Enclosing the natural occupation numbers of Cl₂BH

Cl₂BH is planar (yz), with B–H in that order along the twofold axis z. It has B–Cl = 1.75 Å, B–H = 1.20 Å and ∠ClBH = 120°. Ĥ is the Coulomb Hamiltonian of 10 electrons (30 more are frozen) in 7 orbitals: 6b₂² 2b₁² 2a₂² 9a₁² 7b₂² of Hartree–Fock (RHF) in cc-pVDZ, and the span of their 2 most occupied MP2 natural virtuals. Its rounded integrals define a finite-basis problem, not the continuum one. Energies are in mEh, with totals counted from E(RHF) = −944.354 Eh. The Fock levels are 6b₂ −577 (78% on Cl), 2b₁ −521 (86% on Cl), 2a₂ −473 (100% on Cl), 9a₁ −464 (79% on Cl), 7b₂ −462 (100% on Cl), 3b₁ 289 and 8b₂ 470. Percentages are uncertified weights of orbitals on sets of like atoms and, below, of vectors in excitations i → a of the RHF determinant (only the largest are listed).

ψ is the lowest of 59 ¹A₁ states (in C₂v), and n₁ ≥ … ≥ n₇ are the eigenvalues of its spin-summed one-electron density matrix. Given sharp floors L under its energy and β under the next level, bound them from the energies E and occupations of trial states φ: the normalized Møller–Plesset wavefunctions through a given order. Bounds are rounded outwards. Widths are taken from the printed bounds; other table entries, intermediate steps and diagnostics use unrounded values.

As an exception, sums of occupations come from their rounded bounds. The margin (±) from Weyl's inequality is rounded up.

The second ¹A₁ level (90% 2b₁ → 3b₁), rounded down, is β = 546. A verified Cholesky factorization of Ĥ − β plus a rank-one term proves that only ψ lies below it (this step needs the whole matrix, and is not timed below). A converged Temple bound gives L ≈ −14.4173. By Eckart, the angle between φ and ψ has sin²θ ≤ (E − L)/(β − L). Half of any orbital's occupation is a probability, sin²α, and no measurement separates two states by more than their angle, so α moves by at most θ. By min–max this holds for each n_k.

Order 1 lies 0.63685 above L, so θ ≤ arcsin √(0.63685/560.417) ≈ 0.03372. Its n₆ = 0.00737 has α = 0.0607, so ψ's lies between 2 sin²(0.0607 − θ) and 2 sin²(0.0607 + θ), in [0.001, 0.018]. Its n₅ = 1.99520 has α = 1.5218, so ψ's lies between 2 sin²(1.5218 − θ) and 2 sin²(1.5218 + θ), in [1.986, 2]. Weyl's inequality with the trace distance gives only n₆ = 0.0074 ± 0.0675, which does not even prove it positive. The last column divides by the uncertified true n₆ = 0.0108.
φ | dimension | ms to find φ | E − L | θ ≤ | true θ (uncertified) | n₅ of φ | of ψ | n₆ of φ | of ψ | width/n₆
RHF | 1 | <0.1 | 14.4 | 0.162 | 0.10 | 2 | [1.948, 2] | 0 | [0, 0.052] | 4.8
order 1 | 22 | 0.2 | 0.637 | 0.0338 | 0.023 | 1.9952 | [1.986, 2] | 0.0074 | [0.001, 0.018] | 1.6
order 2 | 59 | 0.3 | 0.0455 | 0.00901 | 0.0068 | 1.9933 | [1.9910, 1.9953] | 0.0099 | [0.0075, 0.0126] | 0.47
order 3 | 59 | 0.4 | 0.00473 | 0.00291 | 0.0023 | 1.9929 | [1.9921, 1.9936] | 0.0106 | [0.0097, 0.0115] | 0.17
order 4 | 59 | 0.5 | 0.000590 | 0.00103 | 0.00082 | 1.9928 | [1.99251, 1.99302] | 0.0107 | [0.01044, 0.01105] | 0.056

With order 4's θ ≤ 0.00103:
occupation | φ's natural orbital | in φ | α | in ψ
n₁ | 100% 7b₂ | 1.9998 | 1.5601 | [1.999726, 1.999814]
n₂ | 100% 9a₁ | 1.9985 | 1.5433 | [1.99837, 1.99861]
n₃ | 100% 2a₂ | 1.9957 | 1.5242 | [1.99547, 1.99586]
n₄ | 100% 2b₁ | 1.9939 | 1.5155 | [1.99365, 1.99412]
n₅ | 100% 6b₂ | 1.9928 | 1.5106 | [1.99251, 1.99302]
n₆ | 100% 3b₁ | 0.0107 | 0.0734 | [0.01044, 0.01105]
n₇ | 100% 8b₂ | 0.0087 | 0.0659 | [0.00839, 0.00894]

The weak occupations, from n₆ on, add up to [0.0188, 0.0200], while 10 less the others gives [0.0185, 0.0203]. Provably none lies between 0.02 and 1.98, a common rule for choosing active orbitals. Lowering L by 0.1 would widen n₆ to [0.0071, 0.0151], by 1 to [0.001, 0.027] and by 10 to [0, 0.084].

Varying B–Cl, with new orbitals, order 4 gives:
B–Cl | E − L | β − L | θ ≤ | n₅ of φ | of ψ | n₆ of φ | of ψ
1.50 Å | 0.000759 | 587 | 0.00114 | 1.9932 (2b₁) | [1.99292, 1.99346] | 0.0131 (3b₁) | [0.01270, 0.01344]
1.75 Å | 0.000590 | 560 | 0.00103 | 1.9928 (6b₂) | [1.99251, 1.99302] | 0.0107 (3b₁) | [0.01044, 0.01105]
2.00 Å | 0.000451 | 567 | 0.000892 | 1.9917 (6b₂) | [1.99151, 1.99198] | 0.0097 (8b₂) | [0.00948, 0.00999]

So n₆ falls at each step from 1.50 Å to 2.00 Å.